Using the spin of an open shell in a 2-RDM bound: 7 electrons in 6 orbitals of SiF at 1.90 Å

SiF, with its nuclei 1.90 Å apart along z. We keep 7 electrons in 6 atom-centred combinations of ROHF/cc-pVDZ orbitals of the doublet, and freeze the other 16. They are 1 = s(Si), 2 = py(F), 3 = p(Si→F), 4 = sp(F→Si), 5 = px(Si), 6 = py(Si).

H = Σ h_pq E_pq + ½ Σ (pq|rs)(E_pq E_rs − δ_qr E_ps), where E_pq = a_p†a_q + b_p†b_q, and a and b annihilate up and down electrons. Our bounds are for this finite model, defined by these rounded integrals, with h_pq = h_qp, (pq|rs) = (qp|rs) = (rs|pq) and all others zero. All energies are in millihartree.
h11 = −2315, h22 = −3547, h33 = −2320, h44 = −4093, h55 = −2026, h66 = −2045, h13 = −284, h14 = −34, h26 = −33, h34 = −314
(11|11) = 429, (11|22) = 229, (11|33) = 367, (11|44) = 259, (11|55) = 373, (11|66) = 376, (22|22) = 878, (22|33) = 320, (22|44) = 830, (22|55) = 245, (22|66) = 245, (33|33) = 401, (33|44) = 375, (33|55) = 334, (33|66) = 343, (44|44) = 1062, (44|55) = 272, (44|66) = 272, (55|55) = 365, (55|66) = 329, (66|66) = 377
(12|12) = 1, (13|13) = 62, (14|14) = 2, (15|15) = 82, (16|16) = 82, (23|23) = 7, (24|24) = 81, (25|25) = 1, (26|26) = 2, (34|34) = 14, (35|35) = 21, (36|36) = 27, (45|45) = 2, (46|46) = 1, (56|56) = 21
(11|13) = −20, (11|14) = 5, (11|26) = −5, (11|34) = 2, (22|13) = 59, (22|14) = −17, (22|26) = −10, (22|34) = 5, (33|13) = 34, (33|14) = 5, (33|26) = 4, (33|34) = 24, (44|13) = 73, (44|14) = −19, (44|26) = −5, (44|34) = 17, (55|13) = 6, (55|26) = −2, (55|34) = 5, (66|13) = 13, (66|26) = −1, (66|34) = 8
(12|16) = −3, (12|23) = 1, (12|36) = 3, (13|14) = −6, (13|26) = 6, (13|34) = 16, (14|34) = 2, (15|35) = 10, (15|45) = −4, (16|23) = 10, (16|24) = 8, (16|36) = 16, (16|46) = −3, (23|24) = 7, (23|36) = 7, (23|46) = 1, (24|36) = 10, (25|56) = −1, (26|34) = 4, (35|45) = −3, (36|46) = −1

How cheaply can we narrow the window on the energy E of the lowest doublet, and how much comes from its spin alone? The variational 2-RDM (two-electron reduced density matrix) lower bound, or bootstrap, is a semidefinite program. Its unknowns are the one- and two-body moments (expectation values), and it minimizes ⟨H⟩ under conditions that the true state meets. The moments that it finds, the minimizer, need not be those of any state. They can be taken real, and averaged over spin rotations and the changes of orbitals' signs that leave H unchanged. For an open shell, averaging over rotations makes the program smaller but the bound weaker. We start with the sum rules ⟨N⟩ = 7, ⟨E_pq N⟩ = 7⟨E_pq⟩ and ⟨S²⟩ = ¾, and with ⟨O†O⟩ ≥ 0 for every O that removes two electrons (the P condition), adds two (Q) or moves one (G). Our plan from the start is to take the state with Sz = S in place of the average over rotations. In the first step we compare that with some cheap conditions, and then we set a target for the gap. At each later step we try further conditions, going on to larger ones, up to a limit, if none gains much. We shortlist them by their results, and from that list keep the cheapest that meets the target, or else the cheapest that gains at least nine tenths as much as the best.

For orbital 1, say, α1 = a1†a1, β1 = b1†b1, α1′ = 1 − α1, n1 = E11, m1 = 2 − n1, q1 = n1 − 1, S1 is its spin, and z1 and s1 project on zero and single occupation. A configuration lists the number of electrons in each orbital. The upper bound comes from a trial state, here the lowest doublet eigenvector, at −13083.448. Its main configurations, with their weights rounded down, are 220210 59.2%, 221110 28.7%, 210211 7.1%, 222010 1.2%, 211111 1.1%, 020212 1.0%. Numbers are computed in floating point unless they are called proved. Proved bounds are rounded outwards. Unproved energies and gains can be off by 1 in their last digit, as we round them so that they add up. Working uses the printed numbers, an expectation value given without working uses the unrounded moments, and a 0 may be a small number rounded.

Step 1. P, Q and G give −13088.771, which leaves a gap of 5.323. We show a few of the moments, rounded, in units of 10⁻⁴. We mostly pick ones that differ a lot from the trial state's, or that a test below depends on.
moment | meaning | trial state | minimizer
q5 | excess electrons in px(Si) | 0 | −611
s5 | px(Si) singly occupied | 10000 | 9229
z1 | s(Si) empty | 203 | 277
S1·S3 | spin correlation of s(Si) and p(Si→F) | −5 | 5
S1·S5 | spin correlation of s(Si) and px(Si) | −6 | 86
E31 | an electron from s(Si) to p(Si→F) | 228 | 163
E51² | a pair from s(Si) to px(Si) | 0 | −260
Against the trial state, the minimizer changes the terms of H that move no electrons by +0.66. Among the others, it saves most on moving a pair from s(Si) to px(Si) (−2.13), then an electron from s(Si) to p(Si→F) (−2.03), then a pair from s(Si) to p(Si→F) (−1.60).

In this step we search separately for inequalities that involve the total spin, and reserve up to two numbered tests for them, even if other kinds of test promise more. To find the other numbered tests, we scan thousands of simple inequalities and equations at the minimizer, and pick a few that it breaks, favouring short ones with a large estimated gain.

(1) While s(Si) holds one electron, the other orbitals have spin 0 or 1, to make ½ in all. Then S1·S = ½(S² + S1² − (S − S1)²) is ¾ or −¼. So S1·S ≤ ¾ s1.
⟨S1·S⟩ = ⟨¾ s1 + S1·S2 + S1·S3 + S1·S4 + S1·S5 + S1·S6⟩ = ¾(18) + (−9) + 5 + (−17) + 86 + (−9) = 69.5
⟨¾ s1 − S1·S⟩ = ¾(18) − 69.5 = −56, which is impossible. The trial state gives 22.1. Mixing in 56/78.1 ≈ 72% of the trial state would repair it, so alone it can close at most that much of the gap.

Erdahl's T2 condition is ⟨O†O + OO†⟩ ≥ 0 for any sum O of products of a creator followed by two annihilators. The three-body terms cancel.
(2) This tests the amplitude for moving an electron from s(Si) to p(Si→F) with the T2 operators u = b1†a1b5, v = b1†b3a5 and w = b3†a1b5, writing (u,v) for ⟨u†v + vu†⟩.
(u,u) = ⟨α1β1′β5 + α1′β1β5′⟩ = ⟨½ m1 − z1 − ⅔ S1·S5⟩ = ½(572) − 277 − ⅔(86) ≈ −48, which is already impossible
(v,v) = ⟨β1′β3α5 + β1β3′α5′⟩ = ⟨½ − ¼ m1 − ¼ n3 − ½ q5 + ¼ m1n3 + ¼ m1q5 + ¼ n3q5 − ⅓ S1·S3 + ⅓ S1·S5 − ⅓ S3·S5⟩ = 5000 − ¼(572) − ¼(3457) − ½(−611) + ¼(550) + ¼(59) + ¼(−124) − ⅓(5) + ⅓(86) − ⅓(166) ≈ 4391
(w,w) = ⟨α1β3′β5 + α1′β3β5′⟩ = ⟨½ − ¼ m1 − ¼ n3 + ½ q5 + ¼ m1n3 − ¼ m1q5 − ¼ n3q5 + ⅓ S1·S3 − ⅓ S1·S5 − ⅓ S3·S5⟩ = 5000 − ¼(572) − ¼(3457) + ½(−611) + ¼(550) − ¼(59) − ¼(−124) + ⅓(5) − ⅓(86) − ⅓(166) ≈ 3759
(u,v) = ⟨−a5†b3†b5a1⟩ = ⟨−⅙ E31 − ⅙ E31q5 − ⅓ E51E35⟩ = −⅙(163) − ⅙(135) − ⅓(−974) = 275
(u,w) = ⟨b3†b1α1′ − b3†b1β5⟩ = ⟨−⅙ E31 + ½ E31m1 − ⅙ E31q5 + ⅙ E51E35⟩ = −⅙(163) + ½(17) − ⅙(135) + ⅙(−974) = −203.5
(v,w) = 0
For O = 13u − v + w, (O,O) = 169(−48) + 4391 + 3759 − 26(275) + 26(−203.5) − 2(0) = −12403, which is impossible. The trial state gives 6261. So alone it can close at most 12403/18664 ≈ 66% of the gap.

(3) W = S1·S2 − 2 S1·S5 vanishes unless s(Si) has an unpaired electron. If only orbital 2 has one too, W ≥ −¾, and if only 5 has, W ≥ −½. If both have, W is −¼ in the quartet and ¼ ± ½√7 in the doublets. So, rounding down, W ≥ −(9/8) s1.
⟨(9/8) s1 + S1·S2 − 2 S1·S5⟩ = (9/8)(18) + (−9) − 2(86) ≈ −161, which is impossible. The trial state gives 49. So alone it can close at most 161/210 ≈ 77% of the gap.

T1 is like T2, but for products of three annihilators. T2′ extends T2 by letting each of its two squares add its own single annihilators, on any of the same orbitals, to O. Braces limit O to some orbitals. Three sets in braces give the orbitals for each of O's three factors. Doublet or quartet limits O to that spin.
A condition's cost is its number of Lagrange multipliers: one for an equation or inequality, and r(r + 1)/2 for each spin block with r rows, which makes 2034 for P, Q and G. Its least eigenvalue is that of its matrix at the current minimizer, in the moments' units, with a row for each distinct product of operators. Its gain is the rise in the bound when we add it and solve again.
Instead of averaging over rotations, we can take the member |ψ⟩ of the multiplet with Sz = S. Its up and down moments are then separate unknowns, the sum rules say that N↑ − 4, N↓ − 3 and S₊ = Σ a_p†b_p annihilate it, and each block has one change in Sz instead of one spin.
To search for good orbitals for a type of condition, we estimate the gains of many choices, solve with up to three of the most promising, and list the best. Other candidates may just take the orbitals of a numbered test. In all we solve with 14 conditions, and list 10.
condition | cost | least eigenvalue | gain
(2) alone | 1 | – | 1.135
(1) alone | 1 | – | 0.123
(3) alone | 1 | – | 0.309
(2) with any coefficients | 6 | −76 | 1.179
(1) for every choice of orbitals | 6 | – | 0.123
(3) for every choice of orbitals | 120 | – | 0.350
T2′ on {1,3}†{5}{1,4} | 146 | −183 | 1.425
doublet T1 on {1,3}{1,4,6}{3,4,6} | 171 | −68 | 0.959
quartet T2 on {1,3,4,5} | 300 | −35 | 0.917
P, Q and G for Sz = S | 5772 | – | 3.334
Taking Sz = S gains most in this table, but we put a low cap on the others' cost. Adding all of T1 instead would gain 3.567 at a cost of 2695. As planned, we take Sz = S from now on, and the gap falls to 1.989. We set a target of 0.4.

Step 2. The unit is now 10⁻⁵.
moment | meaning | trial state | minimizer
s5 | px(Si) singly occupied | 100000 | 99150
m1n3 | holes in s(Si) times electrons in p(Si→F) | 2911 | 3993
α5 − β5 | spin density of px(Si) | 99884 | 98543
α6 − β6 | spin density of py(Si) | 528 | 2067
E31² | a pair from s(Si) to p(Si→F) | −9225 | −10922

(4) In a doublet, the spins of s(Si) and p(Si→F) are correlated equally along every axis, since 3 S1z S3z − S1·S3 has spin 2, which can't couple ½ to ½.
⟨3 S1z S3z − S1·S3⟩ = ⟨−½ α1′α3 + ½ β1′α3 + ½ α1′β3 + a1†b3†b1a3 − ½ β1′β3⟩ = −½(1082) + ½(1095) + ½(860) + (−45) − ½(956) = −86.5, which is impossible.

(5) X = β1′ + β4′ − β3 takes integer values, so X(X − 1) ≥ 0.
⟨½X(X − 1)⟩ = ⟨β3 − β1′β3 + β1′β4′ − β3β4′⟩ = 16681 − 956 + 473 − 16259 = −61, which is impossible. The trial state gives 19.9. So alone it can close at most 61/80.9 ≈ 75% of the gap.

We can ask that a few orbitals have a positive reduced density matrix, with only the electron numbers and spins that the other orbitals can complete. Its higher moments are new unknowns, shared with any other condition on those orbitals. Spin-resolved P, Q and G count only the part of O|ψ⟩ whose spin equals its Sz = M ≥ 0. With O′ = [S₊, O] and O″ = [S₊, O′], its squared norm is ⟨O†O⟩ − ⟨O′†O′⟩/(2M + 2) + ⟨O″†O″⟩/(2(2M + 2)(2M + 3)). The quadrupole sum rules say that all two-body operators of spin 2 have zero expectation in a doublet.
We solve with 14 conditions, and list 10.
condition | cost | least eigenvalue | gain
(5) alone | 1 | – | 0.010
T1 on {1,3,4} | 92 | −87 | 0.046
T2 on {1,3,4}†{1}{6} | 102 | −173 | 0.068
quadrupole sum rules | 120 | – | 0.199
density matrix of {1,3,4} | 218 | – | 0.606
T2′ on {1,4}†{1}{3,6} | 440 | −160 | 0.075
T1 on {1,3}{1,3,6}{3,4,6} | 440 | −276 | 0.273
spin-resolved P | 786 | −46 | 0.012
spin-resolved Q | 786 | −199 | 0.129
spin-resolved G | 3294 | −268 | 0.367
We keep the density matrix of {1,3,4}, and the gap falls to 1.383.

Step 3. The unit is now 10⁻⁴.
moment | meaning | trial state | minimizer
q5 | excess electrons in px(Si) | 0 | −90
s5 | px(Si) singly occupied | 10000 | 9906
α5 − β5 | spin density of px(Si) | 9988 | 9843
α6 − β6 | spin density of py(Si) | 53 | 219
E31² | a pair from s(Si) to p(Si→F) | −922 | −1048

(6) In a doublet, the spins of s(Si) and px(Si) are correlated equally along every axis, since S1·S5 − 3 S1z S5z has spin 2, which can't couple ½ to ½.
⟨S1·S5 − 3 S1z S5z⟩ = ⟨½ α1′α5 − ½ β1′α5 − ½ α1′β5 − a1†b5†b1a5 + ½ β1′β5⟩ = ½(204) − ½(216) − ½(28) − 2 + ½(24) = −10, which is impossible.

(7) O = 12 b1†a5† + a4†b5† leads to M = ½, and has O′ = 12 a1†a5† + a4†a5† and O″ = 0.
⟨O†O⟩ = ⟨144 β1′ + α4′ − 144 β1′α5 − α4′β5 − 24 a4†b5†b1a5⟩ = 144(229) + 1691 − 144(216) − 3 − 24(141) = 176
⟨O′†O′⟩ = ⟨144 α1′ + α4′ − 144 α1′α5 − α4′α5 − 24 a4†a1 + 24 a4†a1α5⟩ = 144(228) + 1691 − 144(204) − 1676 − 24(−69) + 24(−74) = 3351
So the part with that spin has a squared norm proportional to 3⟨O†O⟩ − ⟨O′†O′⟩ = 3(176) − 3351 = −2823, which is impossible. The trial state gives 996. So alone it can close at most 2823/3819 ≈ 74% of the gap.

We solve with 24 conditions, and list 12. From a long list like this one we also drop some at random, but never the best of all.
condition | cost | least eigenvalue | gain
(7) alone | 1 | – | 0.026
T1 on {1,3,5} | 92 | −12 | 0.021
T1 on {1,3}{5,6}{5,6} | 116 | −12 | 0.021
quadrupole sum rules | 120 | – | 0.244
T2′ on {5,6} | 216 | −2.6 | 0.001
density matrix of {1,3,5} | 218 | – | 0.194
T1 on {1,3,4,6} | 620 | −22 | 0.136
spin-resolved P | 786 | −2.6 | 0.009
spin-resolved Q | 786 | −13 | 0.086
T2′ on {1,2,4,6}†{1,6}{2,6} | 2508 | −14 | 0.104
T1 on {1,2,3,4,6} | 2660 | −32 | 0.600
spin-resolved G | 3294 | −22 | 0.267
The last addition has raised the gain of the quadrupole sum rules from 0.199 to 0.244. We keep T1 on {1,2,3,4,6}, and the gap falls to 0.783.

Step 4.
moment | meaning | trial state | minimizer
q5 | excess electrons in px(Si) | 0 | −268
s5 | px(Si) singly occupied | 10000 | 9712
α5 − β5 | spin density of px(Si) | 9988 | 9681
α6 − β6 | spin density of py(Si) | 53 | 361
E51² | a pair from s(Si) to px(Si) | 0 | −100
Against the trial state, the minimizer changes the terms of H that move no electrons by +0.09. Among the others, it saves most on moving a pair from s(Si) to px(Si) (−0.82), then a pair from s(Si) to p(Si→F) (−0.41), then an electron from s(Si) to p(Si→F) (−0.31).

(8) X = α5 + β5 − β1′ takes integer values, so X(X − 1) ≥ 0.
⟨½X(X − 1)⟩ = ⟨β1′ − β1′α5 − β1′β5 + α5β5⟩ = 230 − 221 − 24 + 10 = −5, which is impossible. The trial state gives 0.

We solve with 19 conditions, and list 12.
condition | cost | least eigenvalue | gain
(8) alone | 1 | – | 0.008
quadrupole sum rules | 120 | – | 0.157
T2′ on {1,6}†{2}{1,4,6} | 744 | −7.4 | 0.015
spin-resolved Q | 786 | −7.1 | 0.040
spin-resolved P | 786 | −0.60 | 0.002
T1 on {1,3,4,5,6} | 2660 | −14 | 0.125
spin-resolved G | 3294 | −12 | 0.129
T2 on {1,3,5}†{1,3,5}{3,4,5} | 4002 | −13 | 0.109
all of T1 | 8610 | −15 | 0.212
T2′ on {1,3,4,5} | 9912 | −16 | 0.180
T2 on {1,2,3,4,6}†{1,6}{1,2,3,4} | 13470 | −12 | 0.193
T2′ on {1,4,6}†{1,2,3,4,6}{1,2,3,4,6} | 14270 | −13 | 0.238
We keep T2′ on {1,4,6}†{1,2,3,4,6}{1,2,3,4,6}, and the gap falls to 0.545.

Step 5. The unit is now 10⁻⁵.
moment | meaning | trial state | minimizer
q5 | excess electrons in px(Si) | 0 | −2298
s5 | px(Si) singly occupied | 100000 | 97620
α5 − β5 | spin density of px(Si) | 99884 | 97311
α6 − β6 | spin density of py(Si) | 528 | 3347
E51² | a pair from s(Si) to px(Si) | 0 | −871

(9) In a doublet, the spins of s(Si) and sp(F→Si) are correlated equally along every axis, since 3 S1z S4z − S1·S4 has spin 2, which can't couple ½ to ½.
⟨3 S1z S4z − S1·S4⟩ = ⟨½ α1′α4′ − ½ β1′α4′ − ½ α1′β4′ + a1†b4†b1a4 + ½ β1′β4′⟩ = ½(346) − ½(424) − ½(416) + 54 + ½(365) = −10.5, which is impossible.

We solve with 11 conditions, and list 10.
condition | cost | least eigenvalue | gain
quadrupole sum rules | 120 | – | 0.110
spin-resolved P | 786 | −1.2 | 0.001
spin-resolved Q | 786 | −30 | 0.017
spin-resolved G | 3294 | −77 | 0.078
T2 on {1,3,4,5}†{1,4,5}{1,3,4,5} | 7740 | −66 | 0.065
all of T1 | 8610 | −79 | 0.137
T2′ on {1,3,4,5} | 9912 | −73 | 0.070
T2 on {1,3,4,5,6} | 33350 | −81 | 0.150
T2′ on {1,2,3,5,6} | 36960 | −174 | 0.286
T2′ on {1,2,3,4,6} | 36960 | −81 | 0.417
We keep T2 on {1,3,4,5,6}, and the gap falls to 0.395.

That meets the target. All three spin-resolved conditions and the quadrupole sum rules, in place of our additions, would leave 1.510. Leaving out each addition in turn would lose 0.006, 0.060, 0.071 and 0.150. For comparison, P, Q and G for Sz = S would leave 0.709 with all of T1 at a cost of 8610, or 0.012 with all of T2′ at a cost of 109632.

For the conditions that we kept, the Lagrange multipliers write H as a constant plus terms with nonnegative expectation values (a sum-of-squares certificate, too long to print). Rounding them and the trial state, checking in exact arithmetic and rounding the result outwards proves −13083.843 ≤ E ≤ −13083.447.
Evaluating the certificate in the trial state shows where the remaining gap is, rounded so as to add up: 0.001 in P, 0.090 in Q, 0.098 in G, 0.013 in the density matrix of {1,3,4}, 0.041 in T1 on {1,2,3,4,6}, 0.074 in T2′ on {1,4,6}†{1,2,3,4,6}{1,2,3,4,6} and 0.078 in T2 on {1,3,4,5,6}.